Li₂⁵⁺ at a bond length of 8, lowest πu state: bounding the mean distance from a nucleus from both sides by a moment bootstrap

An electron moves around two fixed nuclei on the z axis: A, of charge 3, at z = −4, and B, of charge 3, at z = 4. Its distances are a from A and b from B. E is the lowest level with angular momentum 1 about the z axis. In atomic units, without the constant Coulomb energy between A and B,
  H = −∇²/2 + V, with V = −3/a − 3/b.
Take it as known from a trial state that E ≤ −1.4988. The trial state's other means are not bounds, however. The task is to bound the mean distance from a nucleus in the exact state, without a basis set.

The configurations are |a − b| ≤ 8 ≤ a + b. Let c = (a² + b² − 64)/(2ab), the cosine of the angle between the directions to A and B. The lowest state is unique and has no nodes beyond those that its symmetry forces, so it is χ times a function of a and b that is symmetric in a and b, where χ = x + iy. As ∇²χ = 0, ∇²(χf) = χΔf, where Δf = ∇²f + 2∇χ·∇f/χ. Then
  |∇a|² = 1, |∇b|² = 1, ∇a·∇b = c, Δa = 4/a, Δb = 4/b.
The quantity to bound is the mean of O = a/2 + b/2. In the trial state, which comes from a large variational calculation, this mean is about 4.87 (computed).

Let ψ be the lowest state, ⟨X⟩ the mean of X with weight |ψ|², and g = ∇ ln(ψ/χ). For any function f, ⟨f(H − E)⟩ = 0, which after integrating by parts reads
  ⟨f|g|²/2 + f(V − E) − Δf/4⟩ = 0.
For any vector field Y, integrating by parts gives
  ⟨Y·g + div Y/2⟩ = 0,
where div includes the weight |χ|², so that div(h∇v) = ∇h·∇v + hΔv. Here Y and ∇f must stay bounded near the charges, have no jumps, and grow at most like a power, so that no boundary term is left. The bootstrap keeps a few of these identities, forgets that they come from a wave function, and allows any probability distribution of the configuration and of g that satisfies them. The bound is the most extreme mean of any allowed distribution. An identity that this distribution already satisfies can't improve it alone. One that it violates may not either, if other distributions tie with it. To prove a bound, add the identities with multipliers, so that f and Y become sums. Completing the square in g gives
  ⟨f(V − E) − Δf/4 + div Y/2 − |Y|²/(2f)⟩ ≤ 0, provided that f ≥ 0.
As f ≥ 0, this stays true with E raised to −1.4988. Call the function in these brackets U. Then if O + U ≥ C everywhere, ⟨O⟩ ≥ C, and if O − U ≤ C everywhere, ⟨O⟩ ≤ C. “Proved” means that this was verified rigorously for all configurations by Bernstein subdivision. Proved bounds are rounded outwards. Limits are for ε → 0⁺, and a vanishing probability can still add to a mean that is large there. The distributions are rounded, so they meet even the kept identities only to within about 3% of their terms.

Each round scans a list of 16 simple identities for single additions, taking each f with its matching Y. It also looks for groups, by adding all the identities up to some degree and, if they gain, dropping the least useful in turn. It sets aside additions that gain too little, are numerically doubtful, or would bring more than 6 new identities or 14 in all. Of the rest it keeps the one with the largest estimate of ln(old gap/new gap)/(n + 1), even if another has a better bound. Here n is the number of identities added, and the gap is to the trial state's mean of O. Any other additions shown are picked afterwards, and only if their bounds are worse and don't nearly tie. The tests on the distributions also come afterwards, and play no part in the choice.

First the lower bound. Start with (1) and (2):
  (1) f = 1: ⟨|g|²⟩/2 − 3⟨1/a⟩ − 3⟨1/b⟩ − E = 0.
  (2) Y = ∇a + ∇b: ⟨∇a·g⟩ + ⟨∇b·g⟩ + 2⟨1/a⟩ + 2⟨1/b⟩ = 0.
With f = 0.05 and Y = 0.12∇a + 0.12∇b, ⟨O⟩ ≥ 4.1 is proved.

Round 1. Some of the candidate identities:
  (3) f = a + b: ⟨(a + b)|g|²⟩/2 − ⟨1/a⟩ − ⟨1/b⟩ − 6 − 3⟨a/b⟩ − 3⟨b/a⟩ − E⟨a + b⟩ = 0.
  (4) Y = a∇b + b∇a: ⟨b∇a·g⟩ + ⟨a∇b·g⟩ + 2⟨a/b⟩ + 2⟨b/a⟩ + ⟨c⟩ = 0.
Adding identities to those kept so far would give (computed):
  (3) and (4): ⟨O⟩ ≥ 4.50
Keep (3) and (4). Leaving one of them out would give, for example (computed):
  (3) alone: no gain (meaning under about 1% of what is left to gain)
With f = 0.6 + 0.05a + 0.05b and Y = (0.24 + 0.2b)∇a + (0.24 + 0.2a)∇b, ⟨O⟩ ≥ 4.48 is proved.
The allowed distribution with the smallest ⟨O⟩ is about this one (computed), which no wave function has:
  probability 0.56 at a = 6.82, b = 1.18 (between A and B, on the side of B), with g = −0.48∇a − 1.6∇b
  probability 0.44 at a = 9.12, b = 1.12 (on the axis, on the side of B), with g = −0.42∇a − 1.86∇b

Round 2. Some of the candidate identities, tested on this distribution with E = −1.4988:
  (5) Y = a∇a + b∇b: ⟨a∇a·g⟩ + ⟨b∇b·g⟩ + 5 = 0.
    Here the left side is −4.87 − 1.86 + 5.00 ≈ −1.73.
  (6) f = a² + b²: ⟨(a² + b²)|g|²⟩/2 − 5 − 3⟨a²/b⟩ − 3⟨a⟩ − 3⟨b²/a⟩ − 3⟨b⟩ − E⟨a² + b²⟩ = 0.
    Here the left side is 113 − 5 − 164 − 23 − 0.5 − 3 + 96 ≈ 14.
  (7) Y = a²∇b + b²∇a: ⟨b²∇a·g⟩ + ⟨a²∇b·g⟩ + 2⟨a²/b⟩ + 2⟨b²/a⟩ + ⟨ac⟩ + ⟨bc⟩ = 0.
    Here the left side is −0.4 − 113 + 109 + 0.3 + 0.2 − 0.2 ≈ −4.
  (8) Y = a²∇a + b²∇b: ⟨a²∇a·g⟩ + ⟨b²∇b·g⟩ + 3⟨a⟩ + 3⟨b⟩ = 0.
    Here the left side is −54.3 − 2.1 + 23.5 + 3.5 ≈ −29.4.
  (9) f = ab: ⟨ab|g|²⟩/2 − ⟨a/b⟩ − ⟨b/a⟩ − 3⟨a⟩ − 3⟨b⟩ − ⟨c⟩/2 − E⟨ab⟩ = 0.
    Here the left side is 14.5 − 6.8 − 0.2 − 23.5 − 3.5 + 0.06 + 13.5 ≈ −5.9.
  (10) Y = ab∇a + ab∇b: ⟨ab∇a·g⟩ + ⟨ab∇b·g⟩ + ⟨a(5 + c)⟩/2 + ⟨b(5 + c)⟩/2 = 0.
    Here the left side is −5.2 − 15.3 + 19.7 + 2.8 ≈ 2.0.
Adding identities to those kept so far would give (computed):
  (5): ⟨O⟩ ≥ 4.53
  (6), (7) and (8): ⟨O⟩ ≥ 4.67
  (9) and (10): no gain
Keep (6), (7) and (8). Leaving one of them out would give, for example (computed):
  (6) and (8) alone: ⟨O⟩ ≥ 4.64
With f = 2.01 − 0.22a − 0.22b + 0.034a² + 0.034b² and Y = (0.57 + 0.05b + 0.0006a² + 0.04b²)∇a + (0.57 + 0.05a + 0.04a² + 0.0006b²)∇b, ⟨O⟩ ≥ 4.668 is proved.
The allowed distribution with the smallest ⟨O⟩ is about this one (computed), which no wave function has:
  probability 0.793 at a = 8.13, b = 1.58 (on the side of B), with g = −0.36∇a − 1.64∇b
  probability 0.2 at a = 6.8, b = 1.2 (between A and B, on the side of B), with g = −0.38∇a − 1.48∇b
  probability 0.007 at a = 8.05, b = 0.05 (on the axis, on the side of B), with g = −0.25∇a − 1.47∇b

Round 3. Some of the candidate identities, tested on this distribution with E = −1.4988:
  (5) as above.
    Here the left side is −2.81 − 2.40 + 5.00 ≈ −0.21.
  (10) as above.
    Here the left side is −4.9 − 19.2 + 19.6 + 3.7 ≈ −0.8.
  (9) as above.
    Here the left side is 16.4 − 6.3 − 0.2 − 23.6 − 4.5 + 0.03 + 17.7 ≈ −0.5.
Adding identities to those kept so far would give (computed):
  (5): ⟨O⟩ ≥ 4.725
  (10): ⟨O⟩ ≥ 4.691
  (9) and (10): ⟨O⟩ ≥ 4.709
Keep (5). With f = 7.61 − 0.855a − 0.855b + 0.07a² + 0.07b² and Y = (4.33 − 0.9a + 0.15b + 0.055a² + 0.03b²)∇a + (4.33 + 0.15a − 0.9b + 0.03a² + 0.055b²)∇b, ⟨O⟩ ≥ 4.719 is proved.
The allowed distribution with the smallest ⟨O⟩ is about this one (computed), which no wave function has:
  probability 0.857 at a = 7.65, b = 1.5 (on the side of B), with g = −0.24∇a − 1.49∇b
  probability 0.073 at a = 9.8, b = 1.8 (on the axis, on the side of B), with g = −0.25∇a − 1.56∇b
  probability 0.045 at a = 8.3, b = 0.3 (on the axis, on the side of B), with g = −0.14∇a − 1.45∇b
  probability 0.025 at a = 8, b = 7 (on the side of B), with g = −1.18∇a − 1.43∇b

Round 4. Some of the candidate identities, tested on this distribution with E = −1.4988:
  (10) as above.
    Here the left side is −5.3 − 19.6 + 19.7 + 4.0 ≈ −1.2.
  (9) as above.
    Here the left side is 16.4 − 6.0 − 0.2 − 23.5 − 4.8 − 0.004 + 18.9 ≈ 0.8.
  (11) f = a²b + ab²: ⟨(a²b + ab²)|g|²⟩/2 − ⟨a²/b⟩ − 5⟨a⟩/2 − ⟨b²/a⟩ − 5⟨b⟩/2 − 3⟨a²⟩ − 6⟨ab⟩ − ⟨ac⟩ − 3⟨b²⟩ − ⟨bc⟩ − E⟨a²b + ab²⟩ = 0.
    Here the left side is 175 − 48 − 20 − 0.4 − 4 − 186 − 76 − 0.3 − 10 − 0.04 + 190 ≈ 20.
  (12) Y = a²b∇b + ab²∇a: ⟨ab²∇a·g⟩ + ⟨a²b∇b·g⟩ + 5⟨a²⟩/2 + 5⟨b²⟩/2 + 2⟨abc⟩ = 0.
    Here the left side is −22 − 156 + 155 + 8 + 1 ≈ −14.
  (13) Y = a²b∇a + ab²∇b: ⟨a²b∇a·g⟩ + ⟨ab²∇b·g⟩ + 6⟨ab⟩ + ⟨a²c⟩/2 + ⟨b²c⟩/2 = 0.
    Here the left side is −46.8 − 44.8 + 75.8 + 1.9 + 0.3 ≈ −13.6.
  (14) f = a³ + b³: ⟨(a³ + b³)|g|²⟩/2 − 9⟨a⟩/2 − 9⟨b⟩/2 − 3⟨a³/b⟩ − 3⟨a²⟩ − 3⟨b³/a⟩ − 3⟨b²⟩ − E⟨a³ + b³⟩ = 0.
    Here the left side is 620 − 40 − 7 − 1140 − 190 − 4 − 10 + 750 ≈ −20.
  (15) Y = a³∇b + b³∇a: ⟨b³∇a·g⟩ + ⟨a³∇b·g⟩ + 2⟨a³/b⟩ + 2⟨b³/a⟩ + 3⟨a²c⟩/2 + 3⟨b²c⟩/2 = 0.
    Here the left side is −16 − 749 + 763 + 3 + 6 + 0.8 ≈ 8.
  (16) Y = a³∇a + b³∇b: ⟨a³∇a·g⟩ + ⟨b³∇b·g⟩ + 7⟨a²⟩/2 + 7⟨b²⟩/2 = 0.
    Here the left side is −200 − 22 + 217 + 12 ≈ 7.
Adding identities to those kept so far would give (computed):
  (10): ⟨O⟩ ≥ 4.742
  (11), (12) and (13): ⟨O⟩ ≥ 4.745
  (14), (15) and (16): ⟨O⟩ ≥ 4.727
  (9) and (10): ⟨O⟩ ≥ 4.742
  (9), (11) and (16): ⟨O⟩ ≥ 4.768
Keep (9), (11) and (16). Leaving one of them out would give, for example (computed):
  (9) and (11) alone: ⟨O⟩ ≥ 4.741
  (11) and (16) alone: ⟨O⟩ ≥ 4.752
With f = 7.523 − 0.22a − 0.22b − 0.002a² − 0.36ab − 0.002b² + 0.02a²b + 0.02ab² and Y = (7.92 − 2.3a − 0.05b + 0.246a² + 0.0007b² − 0.009a³)∇a + (7.92 − 0.05a − 2.3b + 0.0007a² + 0.246b² − 0.009b³)∇b, ⟨O⟩ ≥ 4.765 is proved.

Now the upper bound. Start with (1) and (2).
No bound is found with these alone, so the search first adds (6), (7) and (8).
With f = −1.34 + 0.098a² + 0.098b² and Y = (−0.27 + 0.009a² + 0.12b²)∇a + (−0.27 + 0.12a² + 0.009b²)∇b, ⟨O⟩ ≤ 5.015 is proved.
The allowed distribution with the largest ⟨O⟩ is about this one (computed), which no wave function has:
  probability 0.804 at a = 8.29, b = 2.05 (on the side of B), with g = −0.15∇a − 1.38∇b
  probability 0.15 at a = 6.55, b = 1.45 (between A and B, on the side of B), with g = −0.12∇a − 1.59∇b
  probability 0.046 at a = 9.5, b = 1.5 (on the axis, on the side of B), with g = −0.11∇a − 1.37∇b
  probability 0.19ε at a = 8 + ε, b = ε (at B), with g = −0.062∇a − 1.5∇b

Round 1. Some of the candidate identities, tested on this distribution with E = −1.4988:
  (9) as above.
    Here the left side is 16.2 − 5.7 − 0.2 − 24.3 − 5.8 − 0.05 + 23.6 ≈ 3.8.
  (10) as above.
    Here the left side is −5.9 − 22.5 + 20.8 + 5.0 ≈ −2.6.
  (4) as above.
    Here the left side is −0.6 − 11.6 + 11.5 + 0.5 + 0.1 ≈ −0.1.
  (5) as above.
    Here the left side is −2.62 − 2.76 + 5.00 ≈ −0.38.
Adding identities to those kept so far would give (computed):
  (9) and (10): ⟨O⟩ ≤ 4.990
  (4): ⟨O⟩ ≤ 4.999
  (5): ⟨O⟩ ≤ 4.980
Keep (5). With f = −0.6 + 0.067a² + 0.067b² and Y = (0.42 − 0.15a + 0.013a² + 0.08b²)∇a + (0.42 − 0.15b + 0.08a² + 0.013b²)∇b, ⟨O⟩ ≤ 4.985 is proved.
The allowed distribution with the largest ⟨O⟩ is left out, because once rounded it would make an addition that gains look useless.

Round 2. Adding identities to those kept so far would give (computed):
  (14), (15) and (16): ⟨O⟩ ≤ 4.918
  (3) and (4): ⟨O⟩ ≤ 4.968
  (4): ⟨O⟩ ≤ 4.976
  (10): ⟨O⟩ ≤ 4.970
  (11), (12) and (13): ⟨O⟩ ≤ 4.978
Keep (14), (15) and (16). Leaving one of them out would give, for example (computed):
  (14) and (15) alone: ⟨O⟩ ≤ 4.931
  (14) and (16) alone: ⟨O⟩ ≤ 4.977
With f = −0.688 + 0.0054a² + 0.0054b² + 0.0083a³ + 0.0083b³ and Y = (0.52 − 0.4a + 0.0684a² − 0.044b² − 0.0022a³ + 0.016b³)∇a + (0.52 − 0.4b − 0.044a² + 0.0684b² + 0.016a³ − 0.0022b³)∇b, ⟨O⟩ ≤ 4.92 is proved.
The allowed distribution with the largest ⟨O⟩ is about this one (computed), which no wave function has:
  probability 0.555 at a = 8.18, b = 2.39 (on the side of B), with g = −0.13∇a − 1.32∇b
  probability 0.27 at a = 8.44, b = 0.85 (on the side of B), with g = −0.14∇a − 1.43∇b
  probability 0.11 at a = 6.7, b = 1.3 (between A and B, on the side of B), with g = −0.1∇a − 1.42∇b
  probability 0.06 at a = 7.05, b = 0.95 (between A and B, on the side of B), with g = −0.12∇a − 1.45∇b
  probability 0.005 at a = 15, b = 7 (on the axis, on the side of B), with g = −0.18∇a − 1.4∇b

Round 3. Some of the candidate identities, tested on this distribution with E = −1.4988:
  (11) as above.
    Here the left side is 150 − 45 − 20 − 0.5 − 4 − 196 − 88 − 1 − 12 − 0.3 + 232 ≈ 15.
  (12) as above.
    Here the left side is −16 − 169 + 164 + 10 + 5 ≈ −6.
  (13) as above.
    Here the left side is −52.8 − 45.4 + 88.0 + 6.0 + 0.4 ≈ −3.8.
  (10) as above.
    Here the left side is −5.4 − 20.2 + 20.7 + 4.6 ≈ −0.3.
  (3) as above.
    Here the left side is 9.6 − 0.1 − 0.7 − 6.0 − 16.8 − 0.7 + 14.8 ≈ 0.1.
  (4) as above.
    Here the left side is −0.6 − 11.2 + 11.2 + 0.4 + 0.1 ≈ −0.1.
Adding identities to those kept so far would give (computed):
  (11), (12) and (13): ⟨O⟩ ≤ 4.902
  (10): no gain
  (3) and (4): ⟨O⟩ ≤ 4.909
Keep (11), (12) and (13). Leaving one of them out would give, for example (computed):
  (11) and (13) alone: ⟨O⟩ ≤ 4.917
With f = −0.07 − 0.0809a² − 0.0809b² + 0.0128a³ + 0.0081a²b + 0.0081ab² + 0.0128b³ and Y = (0.99 − 0.56a + 0.075a² − 0.148b² − 0.002a³ − 0.0003a²b + 0.014ab² + 0.021b³)∇a + (0.99 − 0.56b − 0.148a² + 0.075b² + 0.021a³ + 0.014a²b − 0.0003ab² − 0.002b³)∇b, ⟨O⟩ ≤ 4.904 is proved.
One more round was tried, but did not end in a better proved bound.

Together, 4.765 ≤ ⟨O⟩ ≤ 4.904.